Building the Kantorovich potential of four dipoles on 10 sites of a triangular lattice

A finite lattice model has four dipoles, at most one per site. Along two unit vectors at 60°, the sites are A (1,0), B (2,0), C (3,0), D (1,1), E (2,1), F (3,1), G (0,2), H (1,2), J (2,2), K (0,3):

  A B C
   D E F
  G H J
   K

The dipolar pair energy 216/r³ is rounded to w = 216, 42, 27, 12, 8 at squared distances r² = 1, 3, 4, 7, 9. The mean occupations are ρ = A 0.3, B 0.5, C 0.9, D 0.25, E 0.45, F 0.8, G 0.1, H 0.2, J 0.4, K 0.1. A plan is a mixture of configurations (lists of occupied sites) with these means, and V is the least mean repulsion of any plan. No quantum state with these occupations has less.

The pair energies are
    B   C   D   E   F   G   H   J   K
A 216  27 216  42  12  42  27  12  12
B     216 216 216  42  27  42  27  12
C          42 216 216  12  27  42   8
D             216  27 216 216  42  42
E                 216  42 216 216  27
F                      12  42 216  12
G                         216  27 216
H                             216 216
J                                  42

Given any potential u on the sites, call a configuration's repulsion minus its sum of u its net energy. If c is the lowest of the 210 net energies, averaging gives V ≥ c + Σ u_i ρ_i. Start from the Hartree potential Σ_{j≠i} w_ij ρ_j, rounded: u = A 230, B 467, C 421, D 415, E 678, F 420, G 195, H 368, J 386, K 131. The lowest is BEFG, with c = 555 − 467 − 678 − 420 − 195 = −1205, so V ≥ −1205 + 1686.85 = 481.85.

If every lowest configuration has at most k dipoles in a set S, but ρ(S) > k, raising u on S by δ gains δ(ρ(S) − k), until a fuller configuration ties. Each step scans many sets for an S with a large gain. It lists the configurations that are lowest, then one that ties with them soonest and its present net energy. A site written twice counts double, and is raised by 2δ.
1. S = CF has ρ = 1.7 but gets 1 from BEFG. BCFH has 2 there, at 585 − 467 − 421 − 420 − 368 = −1091, so δ = 114. Now u = (230, 467, 535, 415, 678, 534, 195, 368, 386, 131), c = −1319, V ≥ 561.65.
2. S = ABCDEFJK has ρ = 3.7 but gets 3 from BCFH, BEFG. BEFK has 4 there, at 525 − 467 − 678 − 534 − 131 = −1285, so δ = 34. Now u = (264, 501, 569, 449, 712, 568, 195, 368, 420, 165), c = −1421, V ≥ 585.45.
3. S = ABCFGJK has ρ = 3.1 but gets 3 from BCFH, BEFG, BEFK, CDFJ. BCGJ has 4 there, at 351 − 501 − 569 − 195 − 420 = −1334, so δ = 87. Now u = (351, 588, 656, 449, 712, 655, 282, 368, 507, 252), c = −1682, V ≥ 594.15.
4. S = ABCDEF has ρ = 3.2 but gets at most 3 from BCFH, BCGJ, BEFG, BEFK, CDFJ. ACEF has 4 there, at 729 − 351 − 656 − 712 − 655 = −1645, so δ = 37. Now u = (388, 625, 693, 486, 749, 692, 282, 368, 507, 252), c = −1793, V ≥ 601.55.
5. S = BCDE has ρ = 2.1 but gets 2 from ACEF, BCFH, BEFG, BEFK, CDFJ. BCDF has 3 there, at 759 − 625 − 693 − 486 − 692 = −1737, so δ = 56. Now u = (388, 681, 749, 542, 805, 692, 282, 368, 507, 252), c = −1905, V ≥ 607.15.
6. S = ABCGJK has ρ = 2.3 but gets 2 from ACEF, BCDF, BCFH, BEFG, BEFK, CDFJ. ACEJ has 3 there, at 555 − 388 − 749 − 805 − 507 = −1894, so δ = 11. Now u = (399, 692, 760, 542, 805, 692, 293, 368, 518, 263), c = −1927, V ≥ 610.45.
7. S = CGK has ρ = 1.1 but gets 1 from ACEF, ACEJ, BCDF, BCDJ, BCFH, BEFG, BEFK, CDFJ. BCFG has 2 there, at 525 − 692 − 760 − 692 − 293 = −1912, so δ = 15. Now u = (399, 692, 775, 542, 805, 692, 308, 368, 518, 278), c = −1942, V ≥ 611.95.
8. S = BCEFJ has ρ = 3.05 but gets 3 from ACEF, ACEJ, BCDF, BCDJ, BCFG, BCFH, BCGJ, BEFG, BEFK, CDFJ. BCFJ has 4 there, at 759 − 692 − 775 − 692 − 518 = −1918, so δ = 24. Now u = (399, 716, 799, 542, 829, 716, 308, 368, 542, 278), c = −2014, V ≥ 613.15.
9. S = BCCDEEFGHJK has ρ = 5.05 but gets 5 from ACEF, ACEJ, BCDF, BCDJ, BCFG, BCFH, BCFJ, BCGJ, BEFG, BEFK, CDFJ. BCEJ has 6 there, at 933 − 716 − 799 − 829 − 542 = −1953, so δ = 61. Now u = (399, 777, 921, 603, 951, 777, 369, 429, 603, 339), c = −2319, V ≥ 616.2.

The lowest configurations can now be mixed into ρ, and such a plan attains the bound:
probability | configuration | repulsion | sum of u
0.2 | BCFH | 216 + 42 + 42 + 216 + 27 + 42 = 585 | 2904
0.15 | ACEF | 27 + 42 + 12 + 216 + 216 + 216 = 729 | 3048
0.15 | ACEJ | 27 + 42 + 12 + 216 + 42 + 216 = 555 | 2874
0.15 | CDFJ | 42 + 216 + 42 + 27 + 42 + 216 = 585 | 2904
0.1 | BCFG | 216 + 42 + 27 + 216 + 12 + 12 = 525 | 2844
0.1 | BEFK | 216 + 42 + 12 + 216 + 27 + 12 = 525 | 2844
0.05 | BCDJ | 216 + 216 + 27 + 42 + 42 + 42 = 585 | 2904
0.05 | BCFJ | 216 + 42 + 27 + 216 + 42 + 216 = 759 | 3078
0.05 | CDEF | 42 + 216 + 216 + 216 + 27 + 216 = 933 | 3252
Hence V = 0.2·585 + 0.15·729 + 0.15·555 + 0.15·585 + 0.1·525 + 0.1·525 + 0.05·585 + 0.05·759 + 0.05·933 = 616.2, which is 227.24 below the mean field, Σ_{i<j} w_ij ρ_i ρ_j ≈ 843.44. Relative to that 227.24, the gap was 59% initially, 14% after step 2, 4.0% after step 5, 1.9% after step 7 and 1.3% after step 8.

Other starting points would have given:
trial potential | u, rounded | lowest | V ≥ | gap
zero | 0, 0, 0, 0, 0, 0, 0, 0, 0, 0 | ACJK | 143 | 208%
the Fermi–Amaldi potential, 3/4 of Σ_{j≠i} w_ij ρ_j | 173, 350, 316, 311, 509, 315, 146, 276, 289, 98 | CDJK | 469.3 | 65%
the potential of ρ less the one unit of charge nearest the site (its own first) | 79, 359, 399, 253, 560, 377, 62, 195, 256, 41 | BEFK | 518.85 | 43%